Order of two Bloch levels at Z in an orthorhombic lattice with space group Pccn

A particle in the infinite continuum has H = −∇² + V, with

V = −2.5 C₁ − 2 C₂ − 2 C₃
C₁ = sin x sin y
C₂ = sin y sin 2z
C₃ = sin 2x cos y sin z

The coordinates are the phases bᵢ·r of the cell's reciprocal basis, so ∇² = ∂x² + 1.5∂y² + 0.5∂z², with energies in units of ħ²b₁²/2m. Reciprocal vectors G = (h, j, l) have integer entries, and |G|² = h² + 1.5j² + 0.5l².

At Bloch vector k = (0, 0, 1/2), sector A is odd under (x, y, z) → (−x, −y, −z) and (x + π, y + π, −z). Sector B is even under (−x, y + π, −z + π), and odd under (x + π, −y, −z + π). Bound their lowest levels, E_A and E_B, and Δ = E_B − E_A.

Bounds are rounded outwards (lower ones down, upper ones up), and each term in a sum's upper bound is rounded up. Percentages, and bounds on Δ for this V, come from the printed numbers.

Term by term V ≥ −(2.5×1 + 2×1 + 2×1) = −6.5, and subdividing the cell proves V ≥ v = −4.51.

Sector A has symmetrized waves of kinetic energy 0.125, 1.125, 1.125, …, of which nine are needed.

function | kinetic energy t | mean square
f₁ = sin(z/2) | 0.125 | 1/2
f₂ = cos(x + y) sin(z/2) | 2.625 | 1/4
f₃ = cos(x − y) sin(z/2) | 2.625 | 1/4
f₄ = sin y cos(3z/2) | 2.625 | 1/4
f₅ = sin y cos(5z/2) | 4.625 | 1/4
f₆ = sin(2x + y) cos(z/2) | 5.625 | 1/4
f₇ = sin(2x − y) cos(z/2) | 5.625 | 1/4
f₈ = sin(2x + y) cos(3z/2) | 6.625 | 1/4
f₉ = sin(2x − y) cos(3z/2) | 6.625 | 1/4

C₁f₁ = −(1/2) f₂ + (1/2) f₃
C₂f₁ = (1/2) f₄ − (1/2) f₅
C₃f₁ = (1/4) f₆ + (1/4) f₇ − (1/4) f₈ − (1/4) f₉
Vf₁ = 1.25 f₂ − 1.25 f₃ − f₄ + f₅ − 0.5 f₆ − 0.5 f₇ + 0.5 f₈ + 0.5 f₉

So f₁ has energy θ = 0.125, and squared couplings (after normalization) w₂ = 1.25²/2 = 0.78125, w₃ = 1.25²/2 = 0.78125, w₄ = 1²/2 = 0.5, w₅ = 1²/2 = 0.5, w₆ = 0.5²/2 = 0.125, w₇ = 0.5²/2 = 0.125, w₈ = 0.5²/2 = 0.125 and w₉ = 0.5²/2 = 0.125. W = V − v is nonnegative with mean 4.51 in f₁, so Cauchy–Schwarz gives W ≥ |Wf₁⟩⟨Wf₁|/⟨f₁, Wf₁⟩ (Aronszajn). This rank-one term lifts the lowest level of −∇² + v from −4.385 to at least E, for any E between that and the next level, −3.385, at which Σ w/(t + v − E) ≤ 4.51²/(E + 4.385) − 4.51. At E = −3.39 the left side is 2.0625/1.505 + 0.5/3.505 + 0.25/4.505 + 0.25/5.505 ≤ 1.371 + 0.143 + 0.056 + 0.046 = 1.616 and the right is at least 15.932, so E_A ≥ −3.39. V averages 0 in f₂, so f₁ + u f₂ has energy (0.125 + 1.25 u + 1.3125 u²)/(1 + 0.5 u²), and u = −0.45 gives E_A ≤ −0.15.

Sector B starts at t = 1.125, 1.625, 2.125, …, of which 13 are needed.

function | t | mean square
g₁ = cos x cos(z/2) + cos x sin(z/2) | 1.125 | 1/2
g₂ = sin(x + y) sin(z/2) + sin(x − y) cos(z/2) | 2.625 | 1/2
g₃ = sin(x + y) cos(z/2) + sin(x − y) sin(z/2) | 2.625 | 1/2
g₄ = sin(x + y) sin(3z/2) − sin(x − y) cos(3z/2) | 3.625 | 1/2
g₅ = sin(x + y) cos(3z/2) − sin(x − y) sin(3z/2) | 3.625 | 1/2
g₆ = cos(2x + y) cos(z/2) − cos(2x − y) sin(z/2) | 5.625 | 1/2
g₇ = cos(2x + y) sin(z/2) − cos(2x − y) cos(z/2) | 5.625 | 1/2
g₈ = sin(x + y) sin(5z/2) + sin(x − y) cos(5z/2) | 5.625 | 1/2
g₉ = sin(x + y) cos(5z/2) + sin(x − y) sin(5z/2) | 5.625 | 1/2
g₁₀ = sin(3x + y) sin(z/2) + sin(3x − y) cos(z/2) | 10.625 | 1/2
g₁₁ = sin(3x + y) cos(z/2) + sin(3x − y) sin(z/2) | 10.625 | 1/2
g₁₂ = sin(3x + y) sin(3z/2) − sin(3x − y) cos(3z/2) | 11.625 | 1/2
g₁₃ = sin(3x + y) cos(3z/2) − sin(3x − y) sin(3z/2) | 11.625 | 1/2

C₁g₁ = −(1/4) g₆ − (1/4) g₇
C₂g₁ = (1/4) g₄ + (1/4) g₅ + (1/4) g₈ − (1/4) g₉
C₃g₁ = (1/8) g₂ + (1/8) g₃ + (1/8) g₄ − (1/8) g₅ + (1/8) g₁₀ + (1/8) g₁₁ + (1/8) g₁₂ − (1/8) g₁₃
Vg₁ = −0.25 g₂ − 0.25 g₃ − 0.75 g₄ − 0.25 g₅ + 0.625 g₆ + 0.625 g₇ − 0.5 g₈ + 0.5 g₉ − 0.25 g₁₀ − 0.25 g₁₁ − 0.25 g₁₂ + 0.25 g₁₃

Here θ = 1.125, and w₂ = 0.25² = 0.0625, w₃ = 0.25² = 0.0625, w₄ = 0.75² = 0.5625, w₅ = 0.25² = 0.0625, w₆ = 0.625² = 0.390625, w₇ = 0.625² = 0.390625, w₈ = 0.5² = 0.25, w₉ = 0.5² = 0.25, w₁₀ = 0.25² = 0.0625, w₁₁ = 0.25² = 0.0625, w₁₂ = 0.25² = 0.0625 and w₁₃ = 0.25² = 0.0625. Now W has mean 4.51, and E = −2.89 lies between −3.385 and −2.885. The sum is 0.125/1.005 + 0.625/2.005 + 1.28125/4.005 + 0.125/9.005 + 0.125/10.005 ≤ 0.125 + 0.312 + 0.320 + 0.014 + 0.013 = 0.784, against 4.51²/0.495 − 4.51 ≥ 36.581, so E_B ≥ −2.89. V averages 0 in g₄, so g₁ + u g₄ has energy (1.125 − 1.5 u + 3.625 u²)/(1 + u²), and u = 0.28 gives E_B ≤ 0.92.

So far −2.74 ≤ Δ ≤ 4.31, which leaves the order open. Now let P project on a sector's n functions of least kinetic energy, listed above or not. Ritz's upper bound ignores the rest. Schur's lower bound keeps the couplings to them, but lowers V to −4.51 among them. Aronszajn's lowers W = V + 4.51 ≥ 0 to WP(PWP)⁻¹PW, and also bounds the second level, which Temple's inequality needs.

sector | n | Ritz (upper) | Schur | Aronszajn | Temple | (upper − best lower)/splitting | time
A | 1 | 0.13 | −3.39 | −3.39 | no bound | 248% | 3 ms
A | 3 | 0.13 | −3.46 | −2.94 | no bound | 216% | 4 ms
A | 8 | −0.64 | −1.94 | −1.59 | no bound | 67% | 4 ms
A | 19 | −0.80 | −1.11 | −1.04 | no bound | 17% | 7 ms
A | 44 | −0.928 | −0.946 | −0.944 | −1.796 | 1.1% | 11 ms
A | 99 | −0.93950 | −0.94045 | −0.94040 | −1.01396 | 0.063% | 29 ms
A | 221 | −0.9402537 | −0.9402612 | −0.9402610 | −0.9413466 | 0.00051% | 0.1 s
B | 1 | 1.13 | −2.89 | −2.89 | no bound | 283% | 5 ms
B | 3 | 1.13 | −2.07 | −1.91 | no bound | 214% | 4 ms
B | 8 | 0.83 | −0.96 | −0.60 | no bound | 101% | 4 ms
B | 19 | 0.57 | 0.34 | 0.40 | −3.42 | 12% | 5 ms
B | 44 | 0.500 | 0.469 | 0.471 | 0.004 | 2.0% | 13 ms
B | 99 | 0.4809 | 0.4797 | 0.4798 | 0.4440 | 0.077% | 36 ms
B | 220 | 0.479997 | 0.479984 | 0.479985 | 0.479283 | 0.00084% | 0.2 s

Hence 1.4202387 ≤ Δ ≤ 1.4202580, and A is lower. Among all the levels at this k (uncertified), E_A is shared by bands 1 and 2 and E_B is shared by bands 5 and 6.

First-order perturbation theory gives Δ = 1. Second order gives 0.125 − 2.0625/2.5 − 0.5/4.5 − 0.25/5.5 − 0.25/6.5 ≈ −0.8950 for A, which is provably too high, by about 3.2% of |Δ|. For B it gives 1.125 − 0.125/1.5 − 0.625/2.5 − 1.28125/4.5 − 0.125/9.5 − 0.125/10.5 ≈ 0.4819, which is provably too high, by about 0.13% of |Δ|.

By Hellmann–Feynman, ⟨C⟩ is a level's slope in that term's amplitude. Every term has mean 0 in f₁ and g₁. The means in the converged states are uncertified, and the last column is proved.

term | mean in state A | in state B | Δ without the term
C₁ | 0.48 | 0.17 | [0.941, 0.942]
C₂ | 0.38 | 0.29 | [1.29, 1.30]
C₃ | 0.06 | 0.14 | [1.50, 1.51]